Positive kernels for the spin-½ chain with Heisenberg couplings 2/(r² + 1)

Each site n ∈ ℤ has a spin Sₙ of length ½ (ħ = 1), and

H = Σₙ Σᵣ J(r) Sₙ·Sₙ₊ᵣ,

with J(r) = 2/(r² + 1) for every r ≥ 1. Bound the ground-state energy per site, e, with no cut-off on the range.

Bounds are rounded outwards (lower ones down, upper ones up), and each term of a lower bound, such as the self-energy, is rounded down. Gaps and percentages come from the printed numbers.

For a block of ℓ adjacent spins with total spin T, let Q(ℓ) = T² ≥ 0. Summed over positions, it holds each pair at distance r < ℓ with weight 2(ℓ − r), and each Sₙ² with weight ℓ. Since J = 1, 2/5, 1/5, 2/17, 1/13, 2/37, … is convex, the numbers a(ℓ) = [J(ℓ − 1) − 2J(ℓ) + J(ℓ + 1)]/2 are positive: a(4) = 23/1105, a(5) = 73/8177, a(6) ≈ 0.00441, a(7) ≈ 0.00241, …. Per site, the sum of a(ℓ)Q(ℓ) over ℓ ≥ 4 is ½G(0) Sₙ² + Σᵣ G(r) Sₙ·Sₙ₊ᵣ, where G equals J for r ≥ 3 and continues inwards along a straight line, G(2) = 24/85, G(1) = 31/85 and G(0) = 38/85. G is called a positive kernel because this operator is nonnegative. Odd blocks have half-integer spin and Q ≥ 3/4, so it is even at least (3/4)[a(5) + a(7) + …] ≥ 0.0099.

Taking that operator out of H leaves J − G = 54/85 at r = 1 and 2/17 at r = 2, and the self-energy −(19/85) Sₙ² = −57/340. Apart from that constant, this is the sum of the translates of

K = (27/85) (S₁·S₂ + S₂·S₃) + (2/17) S₁·S₃,

and so at least K's lowest level per site. The sectors of K begin at −49/170 ≈ −0.28824 for total spin ½ (2 multiplets) and 16/85 ≈ 0.188 for 3/2 (1). So e ≥ −0.2883 − 0.1677 + 0.0099 = −0.4461.

A matrix-product state of bond dimension 24, with blocks of over 49 spins bounded piecewise by Cauchy–Schwarz, gives e ≤ −0.3950. It has ⟨Q(4)⟩ = 0.75, ⟨Q(5)⟩ = 0.85, ⟨Q(6)⟩ = 0.82, ⟨Q(7)⟩ = 0.89 and ⟨Q(12)⟩ = 0.92. Its Σ a(ℓ)[⟨Q(ℓ)⟩ − min Q(ℓ)] over 4 ≤ ℓ ≤ 49 is 0.0233, which is 46% of the gap from −0.3950 down to −0.4461.

Using only blocks with ℓ ≥ 6 gives G(0), …, G(4) ≈ 0.1913, 0.1684, 0.1455, 0.1227, 0.09979, so J − G ≈ 0.8316, 0.2545, 0.0773, 0.0179. Sharing each remaining term unevenly among its copies on five spins gives

K = 0.15 S₁·S₂ + 0.2658 S₂·S₃ + 0.2658 S₃·S₄ + 0.15 S₄·S₅ + 0.1 S₁·S₃ + 0.0545 S₂·S₄ + 0.1 S₃·S₅ + 0.03865 S₁·S₄ + 0.03865 S₂·S₅ + 0.0179 S₁·S₅.

The sectors of K begin at −0.3512 for total spin ½, −0.202 for 3/2 and 11813/40000 ≈ 0.295 for 5/2. So e ≥ −0.3512 − 0.0718 (self-energy) + 0.0032 (odd blocks) − 0.0001 (rounding of the couplings) = −0.4199.

Below, couplings that fit in a cluster are bounded by minimizing over density matrices with equal left and right marginals. The longer ones are each set to their least value, −0.75 J(r), or absorbed in a kernel that equals J at those distances. It is the straight line, or an optimized one that may hold any squares of weighted sums of 25 adjacent spins and reweight the odd blocks. A gap is the distance to −0.3950 as a fraction of |e| ≈ 0.3950.

spins | ΣJ beyond the cluster | bond by bond | gap | straight line | gap | optimized | gap | its time
3 | 0.75 | −0.966 | 145% | −0.446 | 13% | −0.444 | 12% | 0.07 s
4 | 0.55 | −0.916 | 132% | −0.446 | 13% | −0.444 | 12% | 0.07 s
5 | 0.44 | −0.734 | 86% | −0.4191 | 6.1% | −0.418 | 5.8% | 0.08 s
6 | 0.36 | −0.712 | 80% | −0.4191 | 6.1% | −0.418 | 5.8% | 0.1 s
7 | 0.30 | −0.633 | 60% | −0.409 | 3.5% | −0.409 | 3.5% | 0.3 s
8 | 0.26 | −0.621 | 57% | −0.409 | 3.5% | −0.409 | 3.5% | 0.2 s
9 | 0.23 | −0.577 | 46% | −0.4040 | 2.3% | −0.4036 | 2.2% | 0.5 s
10 | 0.21 | −0.570 | 44% | −0.4040 | 2.3% | −0.4036 | 2.2% | 5 s

Altogether −0.4036 ≤ e ≤ −0.3950. The lower bound comes from the table's optimized entry for nine spins, by a separate certificate that is not printed. On ten spins the optimized kernel leaves a gap of 0.0086, 20 times smaller than the 0.1750 from bounding far bonds one by one. The kernels there, and the uncertified means of Sₙ·Sₙ₊ᵣ, are:

r | J | straight-line G | optimized G | mean with the optimized G | in the trial state
0 | – | 0.054 | 0.062 | – | –
1 | 1.0 | 0.050 | 0.060 | −0.449 | −0.439
2 | 0.40 | 0.047 | 0.058 | 0.170 | 0.156
3 | 0.20 | 0.044 | 0.054 | −0.145 | −0.119
4 | 0.12 | 0.040 | 0.049 | 0.106 | 0.077
5 | 0.077 | 0.037 | 0.044 | −0.114 | −0.067
6 | 0.054 | 0.033 | 0.039 | 0.106 | 0.050
7 | 0.040 | 0.030 | 0.034 | −0.145 | −0.045
8 | 0.031 | 0.027 | 0.029 | 0.170 | 0.037
9 | 0.024 | 0.023 | 0.024 | −0.449 | −0.034